Raising a lower bound a few pairs of Majorana operators at a time: 3 electrons in 3 orbitals of the methylperoxyl radical with its C–O2–O3 angle at 125°

The methylperoxyl radical (CH₃O₂, SMILES CO[O], with its heavy atoms numbered from the left), with its C–O2–O3 angle set to 125°. Bond lengths in Å: C–O2 1.41; O2–O3 1.30. We keep 3 electrons in 3 localized ROHF/6-31G* orbitals of the doublet, and freeze the other 22. Filled in the mean field: 1 = σ(C–O2). Half filled: 2 = π*(O2–O3). Empty: 3 = σ*(C–O2).

Let a_p and b_p remove an up and a down electron from orbital p, and E_pq = a_p†a_q + b_p†b_q. Then H = Σ h_pq E_pq + ½ Σ (pq|rs) (E_pq E_rs − δ_qr E_ps) is defined by these rounded integrals, with h_pq = h_qp and (pq|rs) = (qp|rs) = (rs|pq). Any others are set to zero. That can drop small repulsion integrals, apart from their mean field, which we add to h. With that and the rounding, this H is only a model of the active space. Energies are in millihartree.
h11 = −2271, h22 = −1278, h33 = −1011, h13 = 188
(11|11) = 858, (11|22) = 368, (11|33) = 687, (22|22) = 722, (22|33) = 318, (33|33) = 648
(12|12) = 11, (13|13) = 169, (23|23) = 5
(11|13) = −125, (22|13) = −66, (33|13) = −27
(12|23) = −6

Number the spin orbitals so that c_p = a_p and c_(p+3) = b_p. Take the Majorana operators x_j = c_j† + c_j and w_j = c_j† − c_j, the second without its usual factor of i, to keep everything real. They all anticommute, and x_j† = x_j, w_j† = −w_j, x_j² = 1 and w_j² = −1. The occupation of spin orbital j is (1 − x_j w_j)/2. Then H is this sum:
−2722.5 + 438.5 x1w1 − 24.5 x1w3 + 24.5 w1x3 + 119.5 x2w2 − 115.5 x3w3 + 438.5 x4w4 − 24.5 x4w6 + 24.5 w4x6 + 119.5 x5w5 − 115.5 x6w6 + 89.25 x1w1x2w2 + 129.5 x1w1x3w3 + 214.5 x1w1x4w4 − 31.25 x1w1x4w6 + 31.25 x1w1w4x6 + 92 x1w1x5w5 + 171.75 x1w1x6w6 − 15 x1x2w2w3 + 2.75 x1w2x4w5 − 2.75 x1w2w4x5 − 1.5 x1w2x5w6 + 1.5 x1w2w5x6 − 31.25 x1w3x4w4 + 42.25 x1w3x4w6 − 42.25 x1w3w4x6 − 16.5 x1w3x5w5 − 6.75 x1w3x6w6 + 15 w1x2w2x3 − 2.75 w1x2x4w5 + 2.75 w1x2w4x5 + 1.5 w1x2x5w6 − 1.5 w1x2w5x6 + 31.25 w1x3x4w4 − 42.25 w1x3x4w6 + 42.25 w1x3w4x6 + 16.5 w1x3x5w5 + 6.75 w1x3x6w6 + 78.25 x2w2x3w3 + 92 x2w2x4w4 − 16.5 x2w2x4w6 + 16.5 x2w2w4x6 + 180.5 x2w2x5w5 + 79.5 x2w2x6w6 − 1.5 x2w3x4w5 + 1.5 x2w3w4x5 + 1.25 x2w3x5w6 − 1.25 x2w3w5x6 + 1.5 w2x3x4w5 − 1.5 w2x3w4x5 − 1.25 w2x3x5w6 + 1.25 w2x3w5x6 + 171.75 x3w3x4w4 − 6.75 x3w3x4w6 + 6.75 x3w3w4x6 + 79.5 x3w3x5w5 + 162 x3w3x6w6 + 89.25 x4w4x5w5 + 129.5 x4w4x6w6 − 15 x4x5w5w6 + 15 w4x5w5x6 + 78.25 x5w5x6w6

E₀ is the lowest energy of this finite-basis H for N↑ = 2 up and N↓ = 1 down electrons. ⟨H⟩ is linear in the moments, the expectation values of products of Majorana operators. As H is real, we can take the state to be real. Then products that are minus their own adjoint have moment zero, and so do those that change N↑ by an odd number. Minimizing ⟨H⟩ over all values of the moments that meet a chosen set of necessary conditions is a semidefinite program, and gives a lower bound (the moment or sum-of-squares hierarchy, or bootstrap).

The conditions that we impose are:
- Box bounds: every moment is within ±1.
- The square O†O has ⟨O†O⟩ ≥ 0 for every real combination O of the operators in a chosen basis, so that their moment matrix ⟨A†B⟩ is positive semidefinite. The basis can hold 1 and any product of two Majorana operators. The matrix has two blocks: mixed, for those that change N↑ by one, and same-spin, for the others. A moment enters the program when it first appears in H or in a condition, so a larger basis can bring new unknowns. So we test a candidate on the known part of its matrix, leaving out the operators whose products with it are new moments.
- Sum rules: ⟨(2N↑ − 4)P⟩ = ⟨(2N↓ − 2)P⟩ = 0 for every operator P that the basis can hold, where 2N↑ = 3 − x1w1 − x2w2 − x3w3 and 2N↓ = 3 − x4w4 − x5w5 − x6w6.

This H is small enough to diagonalize, so we do that first. To make a trial state, we take the main kets of the exact lowest state, and optimize and round their amplitudes. This trial state, which we don't normalize, gives an upper bound. Its kets give the occupations of the spin orbitals, whose creators stand in that order.
ψ = 200|110100⟩ + 15|011001⟩ + 2|110001⟩
Its energy is U ≈ −4249.919, and its correlation energy, counted from its first ket, is 12.9. By the gap we mean U minus the lower bound, and by a gain or loss a rise or fall of the lower bound. We also use E₀ to judge our progress and decide when to stop.

We start with these operators in the basis:
Block same-spin: all but x1x2, x1x3, w1w2, w1w3, x2x3, w2w3, x4x5, x4x6, w4w5, w4w6, x5x6 and w5w6
The bound is then −4415.0.

At each step we look for single operators or small groups that would rule out the current minimizer, and shortlist them, mainly by cheap estimates that use ψ. We try each candidate by solving again, and keep the one that raises the bound most per operator. Those that we show or work through are picked afterwards: the winner, and a sample that favours large gains and violations. Choices are made before rounding, and ties or very near ties are broken arbitrarily. Gains, losses and computed bounds follow from the rounded gaps, so a very small gain or loss shows as zero. Moments, matrix entries, weights and other diagnostics are each rounded from unrounded values, so they can disagree in the last digits, or show as zero when small. Numbers are computed in floating point unless they are called proved. Proved bounds are rounded outwards, and the windows between them come from the printed numbers, as do percentages. By the minimizer we mean the optimal moments, taken near their analytic centre if they aren't unique.

The dual solution is a certificate: it writes ⟨H⟩ as the bound plus nonnegative terms, such as weighted squares. A term's slack is its value in ψ, so the slacks add up to the gap and show where the bound, or ψ, falls short. In a tight certificate, an operator's square can therefore have a large weight only if the operator nearly annihilates ψ. A certificate's split into squares isn't unique, so squares that we quote in different places can come from different splits.

Step 1. The gap is 165.1. We try 23 candidates.
Terms with most slack, taking at most one from each block: the square of x1w3 − w1x3 + x4w6 − w4x6 + … with weight 21 has 146.
The off-diagonal moments that lower the minimizer's energy most, relative to ψ, are ⟨x1w3x4w6⟩ = −0.99 (−0.15 in ψ; coefficient 42.25 in ⟨H⟩, counting every term with this moment), ⟨x1w3w4x6⟩ = 0.99 (0.15 in ψ; coefficient −42.25 in ⟨H⟩), ⟨w1x3x4w6⟩ = 0.99 (0.15 in ψ; coefficient −42.25 in ⟨H⟩) and ⟨w1x3w4x6⟩ = −0.99 (−0.15 in ψ; coefficient 42.25 in ⟨H⟩).
As a check, we then solve for each operator not yet in block same-spin, with these gains: x1x2 → 0.0; x1x3 → 142.7; w1w2 → 0.0; w1w3 → 142.7; x2x3 → 5.9; w2w3 → 5.9; x4x5 → 5.9; x4x6 → 142.7; w4w5 → 5.9; w4w6 → 142.7; x5x6 → 0.0; w5w6 → 0.0.
The best of these is also the best of our candidates. We keep x1x3. To see why x1x3 and x1w3 go together, note that x1x3|110100⟩ = x1w3|110100⟩. So this ket of ψ is annihilated by x1x3 − x1w3. Its square averages to 0.022 in ψ, against 1.0 for x1x3 alone. The new certificate has x1x3 in the square of x1x3 − 0.53 x1w3 + 0.53 w1x3 + 0.39 + …, with weight 226.

In tables, O combines the new operators, and perhaps some already in the basis, so that its square has a negative average at the minimizer.

Step 2. The gap is 22.38. We try 23 candidates, and show 7.
Terms with most slack: the square of x1x3 − 0.53 x1w3 + 0.53 w1x3 + 0.81 + … with weight 196 has 11.
Off the diagonal, the energy is lowered most by ⟨x1w3x4w6⟩ = −0.31 (−0.15 in ψ; coefficient 42.25 in ⟨H⟩), ⟨x1w3w4x6⟩ = 0.31 (0.15 in ψ; coefficient −42.25 in ⟨H⟩) and ⟨w1x3x4w6⟩ = 0.31 (0.15 in ψ; coefficient −42.25 in ⟨H⟩).
The minimizer has ⟨w2x3w4x5⟩ = 0.94 (0.00 in ψ; coefficient −1.5 in ⟨H⟩) and ⟨x2w2⟩ = −1. For O = w2x5 + 0.7 x2x5 − 0.7 x3w4,
⟨O†O⟩ = 1.98 + 1.4⟨x2w2⟩ − 1.4⟨w2x3w4x5⟩ = 1.98 − 1.40 − 1.32 = −0.74, against 0.58 in ψ.
Adding x2x5, w2x5 and x3w4 gains 3.77.
Other candidates:
add | O | ⟨O†O⟩ | in ψ | gain
x4x5 | x4w5 − 0.7 x2w3 − 0.7 x4x5 | −0.74 | 0.58 | 5.86
x4x6 | x4x6 − x4w6 − 0.3 x1w3 | −0.10 | 0.023 | 14.64
w4w5 | w4x5 + 0.7 x2w3 − 0.7 w4w5 | −0.74 | 0.58 | 5.86
w4w6 | w4x6 − w4w6 − 0.3 x1w3 | −0.10 | 0.023 | 14.64
x1x6, x1w6, w3x4 | x1x6 − x1w6 − 0.3 w3x4 | −0.10 | 0.023 | 11.64
x2x5, x2w5, w3x4 | x2w5 − 0.7 x2x5 − 0.7 w3x4 | −0.74 | 0.58 | 3.76
We keep x4x6. Note that x4x6|110100⟩ = x4w6|110100⟩. So this ket of ψ is annihilated by x4x6 − x4w6. Its square averages to 0.023 in ψ, against 1.0 for x4x6 alone. The new certificate has x4x6 in the square of x4x6 − 0.92 x4w6 − 0.16 x1w3 + 0.16 + …, with weight 241.

Step 3. The gap is 7.74. We try 22 candidates, and show 9.
Terms with most slack: the square of x1w2 − w1x2 + 0.56 x4w5 − 0.56 w4x5 + … with weight 2.5 has 6.0.
Off the diagonal, the energy is lowered most by ⟨x2w3x4w5⟩ = 0.97 (0.00 in ψ; coefficient −1.5 in ⟨H⟩), ⟨x2w3w4x5⟩ = −0.97 (0.00 in ψ; coefficient 1.5 in ⟨H⟩) and ⟨w2x3x4w5⟩ = −0.97 (0.00 in ψ; coefficient 1.5 in ⟨H⟩).
The minimizer has ⟨x2w3w4x5⟩ = −0.97 (0.00 in ψ; coefficient 1.5 in ⟨H⟩) and ⟨x2w2⟩ = −1. For O = x2w4 + 0.7 w2w4 − 0.7 w3x5,
⟨O†O⟩ = 1.98 + 1.4⟨x2w2⟩ + 1.4⟨x2w3w4x5⟩ = 1.98 − 1.40 − 1.36 = −0.78, against 0.58 in ψ.
Adding x2w4, w2w4 and w3x5 gains 4.22.
Other candidates:
add | O | ⟨O†O⟩ | in ψ | gain
x2x3 | w2x3 + 0.7 x2x3 + 0.7 x4w5 | −0.77 | 0.58 | 4.97
w2w3 | x2w3 + 0.7 w2w3 − 0.7 x4w5 | −0.77 | 0.58 | 4.97
x4x5 | x4w5 − 0.7 x2w3 − 0.7 x4x5 | −0.77 | 0.58 | 5.37
w4w5 | w4x5 + 0.7 x2w3 − 0.7 w4w5 | −0.77 | 0.58 | 5.37
x2w4, w3x5, w3w5 | w3x5 − 0.7 x2w4 − 0.7 w3w5 | −0.77 | 0.58 | 4.23
x2w5, w2w5, w3x4 | x2w5 + 0.7 w2w5 − 0.7 w3x4 | −0.77 | 0.58 | 4.22
w2x4, x3x5, x3w5 | x3w5 − 0.7 w2x4 − 0.7 x3x5 | −0.77 | 0.58 | 4.23
w2x5, w2w5, x3w4 | w2x5 − 0.7 w2w5 − 0.7 x3w4 | −0.77 | 0.58 | 4.23
We keep x4x5. Note that x4x5|110100⟩ = x4w5|110100⟩. So this ket of ψ is annihilated by x4x5 − x4w5. Its square averages to 0 in ψ, against 1.0 for x4x5 alone. The new certificate has x4x5 in the square of x4x5 − 0.7 x4w5 + 0.31 w4x5 + 0.25 x5w6 + …, with weight 43, and its cross terms with x4x5 supply −21 of the coefficient −24.5 of ⟨x4w6⟩ in ⟨H⟩.

Step 4. The gap is 2.366. We try 22 candidates, and show 11.
(a) The minimizer has ⟨w2x3x5w6⟩ = 0.13 (0.00 in ψ; coefficient −1.25 in ⟨H⟩), ⟨x2w2⟩ = −1, ⟨w2x3w5x6⟩ = 0.00 and ⟨x5w5x6w6⟩ = 0.98. For O = w2x3 + 0.9 x2x3 − 0.9 x5w6 + 0.8 w5x6,
⟨O†O⟩ = 3.26 + 1.8⟨x2w2⟩ − 1.8⟨w2x3x5w6⟩ + 1.6⟨w2x3w5x6⟩ − 1.44⟨x5w5x6w6⟩ = 3.260 − 1.800 − 0.234 + 0.000 − 1.411 = −0.185, against 0.036 in ψ.
Adding x2x3 would bring in the new moments ⟨x2x3x4x5⟩ and ⟨x2x3x4x6⟩. It gains 0.530.
(b) The minimizer has ⟨w2x3w4x5⟩ = 0.118 (0.00 in ψ; coefficient −1.5 in ⟨H⟩) and ⟨x2w2⟩ = −1. For O = x2x5 + w2x5 − 0.1 x3w4,
⟨O†O⟩ = 2.01 + 2⟨x2w2⟩ − 0.2⟨w2x3w4x5⟩ = 2.0100 − 2.0000 − 0.0236 = −0.0136, against 0.010 in ψ.
Adding x2x5, w2x5 and x3w4 gains 0.160.
Gains from other candidates: x1x2 → 0.000; w2w3 → 0.530; x5x6 → 0.000; w5w6 → 0.005; x2x5, x2w5 and w3w4 → 0.159; x2x5, x2w5 and w3w6 → 0.000; x2x5, w2x5 and w3w6 → 0.000; w2x5, w2w5 and x3w4 → 0.159; w2x5, w2w5 and x3w6 → 0.000.
We keep x2x3. Note that x2x3|110100⟩ = −w2x3|110100⟩. So this ket of ψ is annihilated by x2x3 + w2x3. Its square averages to 0 in ψ, against 1.0 for x2x3 alone. The new certificate has x2x3 in the square of x2x3 + 0.99 w2x3 + …, with weight 80.

Step 5. The gap is 1.836. We try 8 candidates, and show 6.
Terms with most slack: the square of x4x6 + 0.97 x1x3 + 0.69 x1w1 + 1.43 + … with weight 31 has 1.46.
Off the diagonal, the energy is lowered most by ⟨x1w3w4x6⟩ = 0.172 (0.149 in ψ; coefficient −42.25 in ⟨H⟩), ⟨w1x3x4w6⟩ = 0.172 (0.149 in ψ; coefficient −42.25 in ⟨H⟩), ⟨x1w3x4w6⟩ = −0.172 (−0.149 in ψ; coefficient 42.25 in ⟨H⟩) and ⟨w1x3w4x6⟩ = −0.172 (−0.149 in ψ; coefficient 42.25 in ⟨H⟩).
Gains from some candidates: x1x2 → 0.000; w1w2 → 0.000; w2w3 → 0.025; w4w5 → 0.059; x5x6 → 0.000; w5w6 → 0.000.
A larger group can help where its members can't. So when progress is slow, we may also add many of a block's operators at once, and repeatedly drop those that the certificate needs least. Of the groups along the way that are small enough for one step (never over 14) and keep over 15% of the gain that the pruning starts with, we take the one that gains most per operator. Blocks that lack fewer than four operators are left out. A dash means that the operators added gain too little to be worth pruning, or that pruning left no such group.
block | missing operators | gain from all | group left by pruning | its gain | per operator
same-spin | 8 | 0.117 | – | – | –
mixed | 36 | 1.780 | x1x6, x1w6, w1x6, w3w4 | 1.671 | 0.418
We keep x1x6, x1w6, w1x6 and w3w4.

Step 6. The gap is 0.165. We try 24 candidates, and show 8.
The minimizer has ⟨w1x2w4x5⟩ = −0.012 (0.000 in ψ; coefficient 2.75 in ⟨H⟩), ⟨x1w2w4x5⟩ = 0.012 (0.000 in ψ; coefficient −2.75 in ⟨H⟩), ⟨x5w5⟩ = 1.000 and ⟨x1w1x2w2⟩ = 0.988. For O = w4x5 − w4w5 − 0.6 x1w2 + 0.6 w1x2,
⟨O†O⟩ = 2.72 − 2⟨x5w5⟩ − 1.2⟨x1w2w4x5⟩ + 1.2⟨w1x2w4x5⟩ − 0.72⟨x1w1x2w2⟩ = 2.720 − 2.000 − 0.014 − 0.014 − 0.711 = −0.019, against 0.0081 in ψ.
Adding w4w5 would bring in the new moments ⟨x1x3w4w5⟩ and ⟨x2x3w4w5⟩. It gains 0.048.
Other candidates:
add | O | ⟨O†O⟩ | in ψ | gain
x1x2 | x1w2 + 0.7 x1x2 − 0.5 x4w5 − 0.5 w4x5 − 0.3 w1x2 | −0.0071 | 0.0077 | 0.000
w1w2 | w1x2 + 0.7 w1w2 + 0.5 x4w5 + 0.5 w4x5 − 0.3 x1w2 | −0.0071 | 0.0077 | 0.000
w2w3 | x2w3 + w2w3 + 0.6 x5w6 − 0.6 w5x6 | −0.019 | 0.0082 | 0.020
w4w5, x5x6, w5w6 | w4x5 − w4w5 − 0.6 x1w2 + 0.6 w1x2 − 0.004 x5x6 + 0.004 w5w6 | −0.020 | 0.0081 | 0.083
x5x6 | x5x6 − w5x6 + 0.6 x1w2 − 0.6 w1x2 | −0.015 | 0.0081 | 0.000
w5w6 | x5w6 − w5w6 − 0.6 x1w2 + 0.6 w1x2 | −0.015 | 0.0081 | 0.001
x2w5, w2w5, x3x4 | x1x6 + w1x6 + x2w5 + w2w5 − 0.2 x3x4 | −0.044 | 0.0027 | 0.003
We keep w4w5. Note that w4w5|110100⟩ = w4x5|110100⟩. So this ket of ψ is annihilated by w4w5 − w4x5. Its square averages to 0 in ψ, against 1.0 for w4w5 alone. The new certificate has w4w5 in the square of w4x5 − w4w5 − 0.74 x4x5 + 0.74 x4w5 + …, with weight 189.

Step 7. The gap is 0.117. We try 22 candidates.
As a check, we then solve for each operator not yet in block same-spin, with these gains: x1x2 → 0.000; w1w2 → 0.000; w1w3 → 0.003; w2w3 → 0.010; w4w6 → 0.003; x5x6 → 0.000; w5w6 → 0.000.
And for each not yet in block mixed: x1x4 → 0.015; x1w4 → 0.012; x1x5 → 0.000; x1w5 → 0.000; w1x4 → 0.012; w1w4 → 0.015; w1x5 → 0.000; w1w5 → 0.000; w1w6 → 0.000; x2x4 → 0.000; x2w4 → 0.000; x2x5 → 0.000; x2w5 → 0.000; x2x6 → 0.000; x2w6 → 0.000; w2x4 → 0.000; w2w4 → 0.000; w2x5 → 0.000; w2w5 → 0.000; w2x6 → 0.000; w2w6 → 0.000; x3x4 → 0.003; x3w4 → 0.000; x3x5 → 0.000; x3w5 → 0.000; x3x6 → 0.009; x3w6 → 0.007; w3x4 → 0.000; w3x5 → 0.000; w3w5 → 0.000; w3x6 → 0.007; w3w6 → 0.009.
The best of these is also the best of our candidates. We keep w1w4.

With 10 operators added, the bound is −4250.021 and the gap is 0.102. We stop here, because little is left to gain in this way.

Gains from completing one block: same-spin → 0.044; mixed → 0.046.
Putting every allowed operator into the basis would leave a gap of 0.056.

The sum-of-squares certificate for the conditions that we chose, rounded to rational numbers and verified in exact arithmetic, proves E₀ ≥ −4250.021. These are some of its main squares:
weight | operator | slack
204 | x1x3 + 0.96 w1x3 + 0.12 x3w3 − 0.09 x4w6 + … | 0.010
190 | x1x6 − 0.62 x1w6 + 0.37 w1x6 + 0.15 w3w4 + … | 0.002
162 | x4w6 − 0.96 x4x6 + 0.12 x1w3 − 0.11 x6w6 + … | 0.001
149 | x4w5 − x4x5 − 0.64 w4w5 + 0.64 w4x5 + … | 0.005
89 | w4x5 − w4w5 + 0.03 x5w6 − 0.03 w5x6 + … | 0.023
87 | x2x3 + 0.99 w2x3 + … | 0.021

With the trial state, we have proved −4250.021 ≤ E₀ ≤ −4249.918, a window of 0.103, or 0.80% of ψ's correlation energy. Our earlier diagonalization gave E₀ ≈ −4249.975, so the lower bound is off by 0.046 and the upper by 0.057.